16 s and d bosons between the U(5), O(6) and SU(3) limits: the lowest L = 2 level

In the interacting boson model of a nucleus, 16 bosons occupy one s and five d states. With n_d the number of d bosons, d̃_m = (−1)^m d_(−m) and T_k = [d† × d̃] coupled to rank k,
H = 12 n_d − Q·Q + 5 T₃·T₃, Q = d†s + s†d̃ − 0.6 (√7/2) T₂,
in units of the quadrupole strength. Bound E, the lowest energy with angular momentum L = 2.

After allowing for any numerical error, bounds are rounded outwards (lower ones down, upper ones up), and gaps come from the printed numbers. In the pair matrices, diagonal elements are rounded down, and the others away from zero.

Q = 0.4 Q′ + 0.6 Q″ mixes generators of O(6) and SU(3), so Q·Q = 0.4 Q′·Q′ + 0.6 Q″·Q″ − 0.42 T₂·T₂. In the labels σ of O(6) and τ of O(5), Q′·Q′ = σ(σ + 4) − τ(τ + 3), while Q″·Q″ = C/2 − 3L(L + 1)/8 with the SU(3) Casimir C = λ² + μ² + λμ + 3λ + 3μ, and T₂·T₂ = [4n_d(n_d + 5) − 4τ(τ + 3) + L(L + 1)]/14. Also T₃·T₃ = τ(τ + 3)/2 − L(L + 1)/10. So at L = 2, H = f − 0.4 σ(σ + 4) − 0.3 C, with f = 12.6 n_d + 0.12 n_d² + 2.78 τ(τ + 3) − 1.47, and E is at least the sum of the parts' minima. This L allows τ = 1, 2, 4, 5, 7, … with n_d = τ, τ + 2, …, and f is least at n_d = 1, τ = 1. With σ ≤ 16 and C ≤ 32·35 (at λ = 32, μ = 0), E ≥ 22.37 − 128 − 336 ≥ −441.63. The first two parts both conserve τ, and together are tridiagonal in n_d, since σ(σ + 4) = 16·20 − P†P with P = d̃·d̃ − s². At τ = 1 the diagonal is (−21.63, −11.47, 6.05, 30.93, 63.17, 102.77, 149.73, 204.05) and the off-diagonal −0.4·(√2940, √5616, √7260, √7488, √6300, √4080, √1596), with no eigenvalue below −50.38. Next, τ = 2 has none below −29.21, τ = 4 none below 33.30 and τ = 5 none below 74.44, nor do the remaining τ. So E ≥ −50.38 − 336 ≥ −386.38.

H is also a sum over 120 pairs, once one-body terms are shared among 15 partners. On the pair states (s², d²) of spin 0, (sd, d²) of spin 2 and d² of spin 4, the pair Hamiltonian, rounded so that its lowest eigenvalues can only fall, is [−0.6667, −4.4722; −4.4722, −12.944], [−1.1754, 2.245; 2.245, 10.586] and 2.956, with lowest eigenvalues ≥ −14.4004, −1.5894 and 2.956. So E ≥ 120·(−14.4004) ≥ −1728.05. Fixing ⟨L·L⟩ = 6 gives −685.95. That optimum is no state, since its unrounded moments give ⟨|d†s − s†d̃|²⟩ ≈ −276 and ⟨T₃·T₃⟩ ≈ −83.

Squares of one-body operators can't be negative, so they can be subtracted from H first, as can any multiple of L·L − 6, which vanishes in this sector. The best choice, rounded, is O₁†·O₁ + 5.2 T₃·T₃ + 0.424 (L·L − 6), with O₁ = −0.23 d†s + 0.32 s†d̃ + 0.06 (√7/2) T₂. The pair matrices become [−0.6808, −4.143; −4.143, 5.3882], [−1.9893, 2.2349; 2.2349, 3.5095] and −2.7828, with lowest eigenvalues ≥ −2.7818, −2.7831 and −2.7828. So E ≥ 120·(−2.7831) ≥ −333.98. Unrounded, the bound is −333.90. Reoptimized, it falls to −335.44 without the squares of rank 2 and −493.19 without T₃·T₃, while any other one kind can be left out to these digits.

The lowest L = 2 states of the three symmetry limits, and diagonalization (885 states), give upper bounds. The relaxations' moments are uncertified.
source | bound on E | ⟨n_d⟩ | ⟨n_d²⟩ | ⟨Q·Q⟩ | ⟨T₃·T₃⟩
U(5) vibrator | ≤ −87.62 | 1.00 | 1.00 | 106.63 | 1.40
O(6) γ-soft rotor | ≤ −238.93 | 7.18 | 55.82 | 332.06 | 1.40
SU(3) rotor | ≤ −248.16 | 10.35 | 110.98 | 424.75 | 10.47
diagonalization | ≤ −302.13 | 7.46 | 59.97 | 413.41 | 4.36
with squares (30 ms) | ≥ −333.90 | 7.67 | 66.68 | 425.98 | 0.00
pairs and L·L (20 ms) | ≥ −685.95 | 11.98 | 191.63 | 414.97 | −82.94
So −333.90 ≤ E ≤ −302.13, with the lower bound from the unrounded squares, which aren't printed. Relative to the quadrupole energy 413.41, the gaps are 34% for the separate Casimirs, 20% for the tridiagonal bound, 93% for pairs with ⟨L·L⟩ fixed and 7.7% with squares.

Two lower bounds and the upper bound, for even L up to 8:
L | tridiagonal | with squares | E ≤
0 | −399.19 | −336.44 | −308.57
2 | −386.38 | −333.90 | −302.13
4 | −368.64 | −327.95 | −288.17
6 | −346.10 | −318.53 | −267.83
8 | −318.87 | −305.53 | −242.05
E(2) − E(0) lies between −25.33 and 34.31, so these bounds don't order the two.